Gap of an XYZ ferromagnet at its factorizing field on the square lattice

Spins ½ sit on the square lattice (each site has 4 neighbours). H sums a term h over the bonds: P + Q, where P projects on 3|↑↑⟩ − 5|↓↓⟩ and Q on the singlet. Bound the least nonzero level Δ in the limit of large tori.

All bounds are rounded outwards (lower ones down, upper ones up). The percentage width comes from the printed bounds.

In Pauli matrices, h = 1/2 − (8/17)XX′ − (1/34)YY′ − (2/17)(Z + Z′). The two uniform products of |↑⟩ ± (√15/5)|↓⟩ have zero energy, and overlap by 1/4 per site. This H also governs the second moments of a random circuit of Haar gates on sites of dimension 4.

Upper bounds. Call one ground state's spin 0 and the orthogonal spin 1. Then h gives 01 the energy 16/17 and 11 the energy 2/17, with amplitude −1/17 for 01 ↔ 10 and −√15/17 for 01 ↔ 11. Waves of a few flips become orthogonal to both ground states on large tori. One flip spread evenly over all sites costs 4 × 15/17 = 60/17. The normalized uniform waves of one flip and two on bonds have the matrix [[60/17,−2√30/17], [−2√30/17,98/17]], whose lowest level gives Δ ≤ 3.36. Bloch waves of all configurations within 1, 2 moves of one flip (3, 13 per cell, 0.02 s) give 3.36, 3.35, and 92.1% of the best one's weight is on single flips. Allowing up to 5 moves gains nothing in the first 3 digits.

Lower bounds come from H² ≥ γH. In H², products of disjoint bonds are ≥ 0, and adjacent ones obey {h,h′} ≥ −c(h + h′), with c set by the worse parity sector of three spins:
on ↑↑↑, ↓↓↑, ↓↑↓, ↑↓↓: h + h′ = [[18,−15,0,−15], [−15,42,−17,0], [0,−17,34,−17], [−15,0,−17,42]]/34, {h,h′} = [[81,−195,255,−195], [−195,425,−357,257], [255,−357,289,−357], [−195,257,−357,425]]/578, c = 4/17
Also h² = h. So each bond is left with γ = 1 − 6 × 4/17 ≈ −0.41, which proves nothing.

Knabe's argument squares the star of bonds at each site, which counts each adjacent pair once and each h² twice. The star of 4 has gap ≥ 0.866 (a root of 289x³ − 1598x² + 2587x − 1230). Then each bond is left with γ = 0.866 + 0.866 − 1, and Δ ≥ 0.732.
The squares of bonds have gap (34 − 8√2)/17 ≥ 1.334. Square each instead, correct the count of h², and pay c for the adjacent pairs left over. Then each bond is left with γ = 2 × 1.334 − 1 − 2 × 4/17, and Δ ≥ 1.19.

A semidefinite program instead splits H² − γH, sharing out its nearby products and each P and Q among clusters so that every cluster's operator is ≥ 0:
clusters added | shapes so far | unknown weights | Δ ≥ | seconds
three connected sites | 2 | 4 | fails (≈ −0.41) | 0.01
a site with its neighbours and all their mutual bonds | 3 | 8 | 0.733 | 0.04
loops of 4 sites | 4 | 12 | 1.51 | 0.06
all connected sets of 4 | 8 | 39 | 1.51 | 0.08
all connected sets of 5 | 19 | 165 | 1.89 | 0.2
two loops with a common bond, up to 7 sites | 20 | 179 | 2.48 | 0.3
Without the products of disjoint bonds, the last row would give 0.733.

So 2.48 ≤ Δ ≤ 3.35, a width of 26% of the upper bound.